Jaynes–Cummings–Hubbard model on the breathing pyrochlore lattice at filling 1

Each site of the infinite breathing pyrochlore lattice (up and down tetrahedra share corners) holds any number of photons a, and one two-level atom with lowering operator σ, so that n = a†a + σ†σ counts excitations. A site has 3 up bonds and 3 down bonds.
H = −Σ_up K_ij − ½ Σ_down K_ij + Σ u_i, with K_ij = a_i†a_j + h.c. and u = −10(a†σ + σ†a).
Bound e, the lowest energy per site at mean density ⟨n⟩ = 1.

Bounds and percentage ranges are rounded outwards (lower ends down, upper ends up). Gaps and other percentages come from the printed numbers.

Anderson's bound writes H as a sum of overlapping cluster Hamiltonians h, each at least its lowest level. A chemical potential handles the density: replacing u by v = u + 9.3n shifts e by 9.3. Each h conserves N = Σ n, so small N can be diagonalized (levels at or near the minimum are rounded down, to certified floors). For the tail of large N, h is bounded by a sum of one-site floors, since ±K_ij ≤ n_i + n_j, and a tangent to the lower polariton, −10√n, gives u ≥ −15/2 − (10/3)n.
An up bond has h = −K₁₂ + (2/9)(v₁ + v₂). On |σ, σ⟩, |a, σ⟩, |a, a⟩, |aσ, 0⟩, |a², 0⟩ (symmetrized) it is [62/15, −(20/9)√2, 0, 0, 0; −(20/9)√2, 62/15, −(20/9)√2, −1, 0; 0, −(20/9)√2, 62/15, 0, −2; 0, −1, 0, 62/15, −(20/9)√2; 0, 0, −2, −(20/9)√2, 62/15]. For N = 0…6 the lowest levels are 0, −0.711, −1.0965, −1.076, −0.877, −0.569, −0.185. For whole n the floor is (44/135)n − 5/3 ≥ 0.32n − 5/3 on each end, so h ≥ 0.32N − 10/3, which is at least −1.0934 from N = 7 on.
A down bond has 1/2 times the h of an up bond.
So e ≥ −9.3 + 3/2 × (−1.0965) + 3/2 × (−0.5483) ≥ −11.768.

Trial states bound e from above. The best Gutzwiller product of one-site states that was found has probabilities P(0), P(1), … ≈ 0.238, 0.556, 0.177, 0.026, 0.003, <0.001, … with |⟨a⟩| = 0.79 and |⟨σ⟩| = 0.43. From its unrounded amplitudes, on-site energy −8.4577 and hopping −2.8348 give e ≤ −11.292. Products of clusters of 2 sites, holding 1/3 of the up bonds, give −11.298. Those of 3 sites, holding 1/2 of the up bonds and 1/6 of the down bonds, give −11.304.

In the table, a cluster's bonds first have equal weights within a class, each with its share of its ends. Then each u, n and bond gets its own weight. The chemical potential is optimized for every entry. Sectors up to the listed N are certified one by one, on symmetric states, which hold the lowest level by Perron–Frobenius. A 4-clique is four mutually bonded sites. Gaps from the reweighted bounds to −11.304 are relative to T = 2.82, the size of the hopping energy in the cluster product.
clusters | sites | N ≤ | states in the largest sector | e ≥ (equal) | e ≥ (reweighted) | gap | seconds
bonds | 2, 2 | 18 | 37 | −11.767 | −11.767 | 16% | 0.09
pairs of adjacent bonds of one class | 3, 3 | 11 | 254 | −11.597 | −11.591 | 10% | 0.5
triangles | 3, 3 | 11 | 92 | −11.586 | −11.586 | 10% | 0.2
4-cliques | 4, 4 | 14 | 416 | −11.504 | −11.504 | 7.1% | 0.5

For the 4-cliques, leaving the weights of n or of u unoptimized gives −11.504 or −11.504. With all weights free, also making equivalent sites agree on every P(n) up to n = 4 adds nothing visible. Thus −11.504 ≤ e ≤ −11.304, and the Gutzwiller bound is too high by 0.42% to 7.6% of T.

With the hopping scaled by s, using reweighted 4-cliques:
s | e ≥ | Gutzwiller e ≤
1/4 | −10.069 | −10.000
1/2 | −10.346 | −10.123
3/4 | −10.853 | −10.630
5/4 | −12.233 | −12.033
3/2 | −13.013 | −12.824
2 | −14.672 | −14.507
As e is concave in s, the true hopping energy at s = 1 is at least (−14.672 + 11.304)/1 = −3.368 and at most (−11.304 + 10.346)/0.5 = −1.916.